Two-mode Dicke model of 2 qubits with a diamagnetic term

N = 2 qubits with Pauli matrices X, Y, Z couple to two untruncated modes through q = a + a†, q′ = b + b† and y = ΣXᵢ/√N. In units of a's quantum,
H = a†a + 2.25b†b + 0.5ΣZᵢ + 0.25q² + 0.2qy + 0.6q′y.
Enclose the ground energy E over all spin sectors, and ⟨q²⟩.

Bounds and percentage ranges are rounded outwards (lower ends down, upper ends up), and product states' energies are rounded up. Gaps and percentage errors come from the printed numbers.

With |A|² = A†A, a†a = |a − a†|²/4 + q²/4 − 1/2, so the commuting coordinates x = (q, q′, y) have the potential xᵀKx/4, with K = [2, 0, 0.4; 0, 2.25, 1.2; 0.4, 1.2, 0]. The qubits' splitting is Δ = 1. If their total spin were an oscillator (Holstein–Primakoff), the squared frequencies would be the eigenvalues of diag(1, 2.25, 1)(K + diag(0, 0, 1)), so z³ − 8.0625z² + 13.7875z − 2.835 = 0 and z ≈ 0.238, 2.07, 5.75. The unrounded roots estimate E as (Σ√z − 4.25)/2 − 1 ≈ −0.9621. A product state with ⟨X⟩ = 0, and each mode in its best Gaussian state, gives E ≤ −0.7928. Ritz's method on 9963 permutation-symmetric states about it gives E ≤ −0.9309, a gain of C ≈ 0.138.

From below, subtract |A|²/4 for one operator A on each mode and each qubit, as if the ground state were a Gaussian in x.
For a: A = (a − a†) + 1.4q − 0.02q′ + 0.18y. Its commutator leaves (1.4 − 1)/2 = 0.2.
For b: A = 1.5(b − b†) − 0.03q + 1.45q′ + 0.59y. Its commutator leaves (2.175 − 2.25)/2 = −0.0375.
For a qubit: A = −icY + 1.13(X − y/√2) + (0.17q + 0.36q′ + 0.94y)/√2. Its own X has the weight 1.13 + (0.94 − 1.13)/2 = 1.035, so c = 1/1.035 ≈ 0.96618 makes the commutator supply 0.5Z. In the sum over the group, Σ(X − y/√N)² = N − y² and its cross terms cancel, so the group costs 2(c² + 1.13²)/4 ≤ 1.1053.
Let W's rows be the linear forms in x that end each A. What is left of K is
K + diag(0, 0, 1.13²) − WᵀW = [0.0102, 0.0103, 0.0059; 0.0103, 0.0175, 0.0097; 0.0059, 0.0097, 0.0128].
That is positive semidefinite, with the nonzero pivots 0.010, 0.0071, 0.0074, so E ≥ 0.2 − 0.0375 − 1.1053 = −0.9428.

With more digits, and with parts of W left out:
restriction | lower bound | gap/C | time
no x in the modes' A (adiabatic) | −2.626 | 12 | 20 ms
W diagonal | −1.694 | 5.5 | 10 ms
no q or q′ in the qubits' A | −0.989 | 0.42 | 10 ms
no y in the modes' A | −1.176 | 1.8 | 9 ms
no restriction | −0.9341 | 0.023 | 9 ms
The oscillator estimate is too low by 20% to 23% of C.

Re-optimized squares give H + 0.05q² ≥ −0.8983 and H − 0.05q² ≥ −0.9719. Subtracting E ≤ −0.9309 and dividing shows 0.652 ≤ ⟨q²⟩ ≤ 0.82 in the ground state, where a's vacuum has 1.

With one thing changed, and C taken afresh in each row:
change | product state's ⟨X⟩ | its energy | oscillator estimate | E | gap/C
mode–qubit couplings × 0.25 | 0 | −0.7928932 | −0.8006556 | [−0.8006119, −0.8006054] | 8.4e-4
× 0.5 | 0 | −0.79289 | −0.82536 | [−0.82456, −0.82443] | 0.0041
× 0.75 | 0 | −0.79289 | −0.87269 | [−0.86732, −0.86657] | 0.010
× 1.5 | 0.787 | −0.911 | unstable | [−1.179, −1.153] | 0.11
× 2 | 0.938 | −1.406 | unstable | [−1.641, −1.564] | 0.49
each N × 4 | 0 | −3.7928 | −3.9621 | [−3.9520, −3.9496] | 0.015
each N × 20 | 0 | −19.79289 | −19.96211 | [−19.95973, −19.95892] | 0.0049